An electron and a repulsive charge in a hard sphere with a tetrahedral field and an electric field

In atomic units and without spin, H = ½p² + 1/r + 0.06(x²z − y²z) + 0.7z in the continuum ball r < 3, with ψ = 0 at its wall. Enclose E, the lowest level with L_z ≡ 0 mod 2 and odd parity in y. Levels are counted within that sector.

Bounds are rounded outwards (lower ones and floors down, upper ones up). Gaps come from the printed numbers.

Split off U = 0.06(x²z − y²z) + 0.7z, which is at least −0.6237 − 2.1 = −2.7237 in the ball. The rest separates, and local energies bound its first levels:
level | orbital (m) | at least | with U = −2.7237
1 | 3d (2) | 2.382 | −0.342
2 | 4f (2) | 3.214 | 0.490
3 | 5g (2) | 4.197 | 1.473
4 | 5g (4) | 4.197 | 1.473
5 | 4d (2) | 5.267 | 2.543
6 | 6h (2) | 5.324 | 2.600
7 | 6h (4) | 5.324 | 2.600
8 | 7i (2) | 6.588 | 3.864

Try f = r²(3 − r)Y(2, 2), where Y(ℓ, m) are normalized spherical harmonics with Condon–Shortley signs, taken real and going as sin mφ.
  (x²z − y²z)Y(2, 2) = r³[(2√231/231)Y(5, 4)], and ⟨r³⟩ = 567/55.
  zY(2, 2) = r[(√7/7)Y(3, 2)], and ⟨r⟩ = 21/10.
With ⟨½p²⟩ = 2 and ⟨1/r⟩ = 1/2, E ≤ 2 + 0.5 ≤ 2.500, and the variance is 1.813. Temple's bound E ≥ ⟨H⟩ − variance/(ρ − ⟨H⟩) needs a floor ρ under level 2 but above ⟨H⟩, and 0.490 is too low.

To raise it, replace U by sU − 2.7237(1 − s), so that every level rises with s. A floor ρ for one level then stays valid at larger s. There, each negative root of (H − ρ)v = μ(H − ρ)²v in a basis gives a floor ρ + 1/μ for one of the levels below (Lehmann). With 308 polynomials, and each s chosen beforehand from their Ritz values:
s | floor used | new floors, from level 1 | seconds, given the matrices
0.45 | 3.864 for level 8 | 0.816, 1.695, 2.659, 2.694, 3.733, 3.812, 3.827 | 0.03
0.8 | 3.733 for level 5 | 1.630, 2.598, 3.528, 3.634 | 0.03
1 | 3.528 for level 3 | 2.068, 3.099 | 0.03
With ρ = 3.099 as the floor for level 2, the single function f gives E ≥ 2.5000 − 1.813/0.599 ≥ −0.6. Four orthogonal functions, each normalized, do better:
function | row of H | row of H² | coefficient
r²(3 − r)Y(2, 2) | 2.500, 0.566, 0, 0 | 8.062, 3.547, 1.163, 0.400 | −5
r³(3 − r)Y(3, 2) | 0.566, 3.514, 1.185, 0.696 | 3.547, 17.671, 25.919, 6.033 | 5
r³(3 − r)(r − 9/4)Y(3, 2) | 0, 1.185, 8.005, 0.207 | 1.163, 25.919, 114.067, 4.702 | −1
r⁴(3 − r)Y(4, 2) | 0, 0.696, 0.207, 4.767 | 0.400, 6.033, 4.702, 34.279 | −1
That mixture has ⟨H⟩ ≈ 116.426/52 ≈ 2.239, ⟨H²⟩ ≈ 319.835/52 ≈ 6.151 and variance 1.14, so 0.9 ≤ E ≤ 2.3.

Lehmann's lower bound is Temple's for the best mixture. Here it and Ritz's upper bound use polynomials in r, x, y and z that vanish at the wall, and Δ ≈ 1.03 is the distance to level 2.
degree | functions | Lehmann from 3.099 | Ritz | gap/Δ | seconds, given the matrices
3 | 1 | −0.6 | 2.6 | 3.1 | 0.004
4 | 3 | 1.89 | 2.19 | 0.29 | 0.003
5 | 7 | 2.045 | 2.090 | 0.044 | 0.004
6 | 13 | 2.061 | 2.072 | 0.011 | 0.004
7 | 22 | 2.0674 | 2.0690 | 0.0016 | 0.003
9 | 50 | 2.068470 | 2.068497 | 2.6e-5 | 0.006
11 | 95 | 2.06849190 | 2.06849253 | 6.1e-7 | 0.009
The first floor, 0.490, is below E itself.

The best function has ⟨x²z − y²z⟩ ≈ −0.120 (f has 0) and ⟨z⟩ ≈ −0.819 (f has 0), and its largest weights are 0.7242 on Y(2, 2), 0.2457 on Y(3, 2), 0.0271 on Y(4, 2), 0.0014 on Y(5, 2) and 8.3e-4 on Y(5, 4) (uncertified).

Scaling the applied fields:
factor | steps in s | level 2's floor before | after | lower | upper
0.1 | 1 | 2.941 | 3.213 | 2.37945 | 2.37946
0.3 | 1 | 2.396 | 3.205 | 2.35216 | 2.35217
0.7 | 2 | 1.307 | 3.161 | 2.22209 | 2.22210
1 | 3 | 0.490 | 3.099 | 2.06849 | 2.06850
1.3 | 5 | −0.327 | 3.010 | 1.87663 | 1.87664